Dicke model of 50 + 50 qubits with a diamagnetic term and a direct dipole coupling

Qubits with Pauli matrices X, Y, Z form groups of N = 50 and 50, and Σₛ sums over group s. They couple to an untruncated mode through q = a + a† and yₛ = ΣₛXᵢ/√Nₛ. In units of a's quantum,
H = a†a + 0.5Σ₁Zᵢ + Σ₂Zᵢ + 0.25q² + 0.2qy₁ + 0.25qy₂ − 0.25y₁².
Enclose the ground energy E over all spin sectors, and ⟨q²⟩.

Bounds are rounded outwards (lower ones down, upper ones up), and product states' energies are rounded up. Gaps come from the printed numbers.

With |A|² = A†A, a†a = |a − a†|²/4 + q²/4 − 1/2, so the commuting coordinates x = (q, y₁, y₂) have the potential xᵀKx/4, with K = [2, 0.4, 0.5; 0.4, −1, 0; 0.5, 0, 0]. The qubits' splittings are Δ = 1, 2. If each group were an oscillator (Holstein–Primakoff), the squared frequencies would be the eigenvalues of diag(1, 1, 2)(K + diag(0, 1, 2)), so z³ − 6z² + 7.34z + 0.64 = 0 and z ≈ −0.0817, 1.85, 4.23. A negative root means that ⟨X⟩ = 0 is unstable at large N, so there is no estimate. A product state with ⟨X⟩ = 0.345, 0.018, and each mode in its best Gaussian state, gives E ≤ −75.092. Ritz's method on 7936 permutation-symmetric states about ⟨X⟩ = 0 gives E ≤ −75.287, a gain of C ≈ 0.195.

From below, subtract |A|²/4 for one operator A on each mode and each qubit, as if the ground state were a Gaussian in x.
For a: A = (a − a†) + 1.377q + 0.264y₁ + 0.15y₂. Its commutator leaves (1.377 − 1)/2 = 0.1885.
For a qubit of group 1: A = −icY + 1.049(X − y₁/√50) + (0.241q + 0.171y₁ − 0.017y₂)/√50. Its own X has the weight 1.049 + (0.171 − 1.049)/50 = 1.03144, so c = 1/1.03144 ≈ 0.96952 makes the commutator supply 0.5Z. In the sum over the group, Σ(X − y/√N)² = N − y² and its cross terms cancel, so the group costs 50(c² + 1.049²)/4 ≤ 25.505.
For a qubit of group 2: A = −icY + 1.415(X − y₂/√50) + (0.212q − 0.026y₁ + 1.406y₂)/√50. Its own X has the weight 1.415 + (1.406 − 1.415)/50 = 1.41482, so c = 2/1.41482 ≈ 1.4136, and the cost is 50(c² + 1.415²)/4 ≤ 50.007.
Let W's rows be the linear forms in x that end each A. What is left of K is
K + diag(0, 1.049², 1.415²) − WᵀW = [0.000846, 0.000773, −0.000525; 0.000773, 0.000788, −0.000137; −0.000525, −0.000137, 0.0026].
That is positive semidefinite, with the nonzero pivots 8.5e-4, 8.2e-5, 8.4e-4, so E ≥ 0.1885 − 25.505 − 50.007 = −75.3235.

With more digits, and with parts of W left out:
restriction | lower bound | gap/C | time
no x in the mode's A (adiabatic) | −75.923 | 3.3 | 30 ms
W diagonal | −75.978 | 3.5 | 10 ms
no q in the qubits' A | −75.351 | 0.33 | 10 ms
no y in the mode's A | −75.578 | 1.5 | 20 ms
no restriction | −75.321 | 0.17 | 10 ms

Re-optimized squares give H + 0.05q² ≥ −75.273 and H − 0.05q² ≥ −75.376. Subtracting E ≤ −75.287 and dividing shows 0.28 ≤ ⟨q²⟩ ≤ 1.78 in the ground state, where a's vacuum has 1.

With one thing changed, and C taken afresh in each row:
change | product state's ⟨X⟩ | its energy | oscillator estimate | E | gap/C
mode–qubit couplings × 0.25 | 0, 0 | −75.0428 | unstable | [−75.2083, −75.1988] | 0.061
× 0.5 | 0.025, 0 | −75.042 | unstable | [−75.226, −75.213] | 0.076
× 0.75 | 0.226, 0.007 | −75.051 | unstable | [−75.259, −75.240] | 0.10
× 1.5 | 0.541, 0.071 | −75.419 | unstable | [−75.668, −75.552] | 0.87
× 2 | 0.702, 0.183 | −76.504 | unstable | [−76.760, −76.611] | 1.4
each N × 4 | 0.378, 0.02 | −300.341 | unstable | [−300.587, −300.475] | 0.84
each N × 20 | 0.387, 0.021 | −1501.682 | unstable | [−1501.932, −1501.806] | 1.0